A Schur complement for the quantum dimer model on a graph of ten sites and 19 bonds

The bonds ⟨ij⟩ are 1–2, 1–3, 1–4, 2–4, 2–5, 3–4, 3–6, 3–7, 4–5, 4–7, 4–8, 5–8, 6–7, 6–9, 7–8, 7–9, 7–10, 8–10, 9–10. The states are the coverings of all sites by disjoint bonds. Each way of re-pairing two dimers has amplitude −t, and adds v to the energy of the covering that allows it. Enclose the lowest eigenvalue E₀ for
  (a) t = 1; v = 3
  (b) t = 3; v = 5
  (c) t = 1; v = 0

Bounds, including intermediate ones, are rounded outwards (lower ones down, upper ones up). Percentages come from the rounded numbers as printed.

(a) No off-diagonal element is positive, so by Perron–Frobenius some ground state is nonnegative and has every symmetry. Up to the site permutations (1 5)(3 8)(6 10) and (1 6)(2 9)(4 7)(5 10), the amplitudes (with their weights) are ψ₁ on [1–2 3–4 5–8 6–7 9–10] (4), ψ₂ on [1–2 3–4 5–8 6–9 7–10] (4), ψ₃ on [1–2 3–6 4–5 7–9 8–10] (4), ψ₄ on [1–2 3–6 4–7 5–8 9–10] (2). The weight w counts the configurations that share an amplitude. H is symmetric for the squared norm Σ wψ², and ⟨H⟩ = Σ wψ(Hψ)/Σ wψ². On the amplitudes, H acts as
  (Hψ)₁ = 9ψ₁ − ψ₂ − ψ₃ − ψ₄
  (Hψ)₂ = −ψ₁ + 6ψ₂ − ψ₃
  (Hψ)₃ = −ψ₁ − ψ₂ + 8ψ₃
  (Hψ)₄ = −2ψ₁ + 6ψ₄

Single out ψ₂, which has the lowest diagonal entry. Call its index a, and write Hₐₖ for the coefficient of ψₖ in (Hψ)ₐ. The block Q of the other amplitudes has no positive off-diagonal element. So for any positive vector u, it exceeds the diagonal matrix of the ratios dₖ = (Qu)ₖ/uₖ by a sum of squares. Eliminating those amplitudes then proves H ≥ E, if E is below every dₖ and Σₖ HₐₖHₖₐ/(dₖ − E) ≤ Hₐₐ − E. With u = (16, 13, 28) the ratios are 103/16, 88/13, 34/7, and E = 4.84 passes:
  1/(103/16 − 4.84) + 1/(88/13 − 4.84) ≤ 1.1444 ≤ 6 − 4.84 = 1.16.

For an upper bound, ψ = (5, 8, 4, 9) has Hψ = (24, 39, 19, 44) and ⟨H⟩ = (480 + 1248 + 304 + 792)/(100 + 256 + 64 + 162) = 1412/291 ≤ 4.8523. Ignoring the degeneracy H₂₂ = H₄₄, second-order perturbation theory, Hₐₐ − Σₖ HₐₖHₖₐ/(Hₖₖ − Hₐₐ), gives 6 − 1/3 − 1/2 ≈ 5.167, provably too high.

Hence 4.84 ≤ E₀ ≤ 4.8523, a gap of 1.1% of the trial energy's depth below the best unsymmetrized configuration (at 6). Numerically (uncertified) E₀ ≈ 4.8515, so the lower bound has 93% of the slack.

(b) Now
  (Hψ)₁ = 15ψ₁ − 3ψ₂ − 3ψ₃ − 3ψ₄
  (Hψ)₂ = −3ψ₁ + 10ψ₂ − 3ψ₃
  (Hψ)₃ = −3ψ₁ − 3ψ₂ + 12ψ₃
  (Hψ)₄ = −6ψ₁ + 10ψ₄

Single out ψ₂. With u = (9, 8, 11) the ratios are 26/3, 69/8, 56/11, and E = 5.02 passes:
  9/(26/3 − 5.02) + 9/(69/8 − 5.02) ≤ 4.9646 ≤ 10 − 5.02 = 4.98.

For an upper bound, ψ = (5, 6, 5, 6) has Hψ = (24, 30, 27, 30) and ⟨H⟩ = (480 + 720 + 540 + 360)/(100 + 144 + 100 + 72) = 525/104 ≤ 5.0481. Ignoring the degeneracy H₂₂ = H₄₄, second-order perturbation theory gives 10 − 9/5 − 9/2 = 3.7, provably too low.

Hence 5.02 ≤ E₀ ≤ 5.0481, a gap of 0.57% of the trial energy's depth below the best unsymmetrized configuration (at 10). Numerically E₀ ≈ 5.0429, so the lower bound has 81% of the slack.

(c) Now
  (Hψ)₁ = −ψ₂ − ψ₃ − ψ₄
  (Hψ)₂ = −ψ₁ − ψ₃
  (Hψ)₃ = −ψ₁ − ψ₂ − ψ₃
  (Hψ)₄ = −2ψ₁

Single out ψ₃. With u = (1, …, 1) the ratios are −2, −1, −2, and E = −2.81 passes:
  1/(−2 + 2.81) + 1/(−1 + 2.81) ≤ 1.7871 ≤ −1 + 2.81 = 1.81.

With u = (5, 4, 4) the ratios are −8/5, −5/4, −5/2, and E = −2.66 passes:
  1/(−8/5 + 2.66) + 1/(−5/4 + 2.66) ≤ 1.6527 ≤ −1 + 2.66 = 1.66.

For an upper bound, ψ = (9, 7, 10, 7) has Hψ = (−24, −19, −26, −18) and ⟨H⟩ = (−864 − 532 − 1040 − 252)/(324 + 196 + 400 + 98) = −1344/509 ≤ −2.6404. Second-order perturbation theory gives −1 − 1 − 1 = −3, provably too low.

Hence −2.66 ≤ E₀ ≤ −2.6404, a gap of 0.74% of the trial energy's depth below the best unsymmetrized configuration (at 0). Numerically E₀ ≈ −2.6412, so the lower bound has 96% of the slack.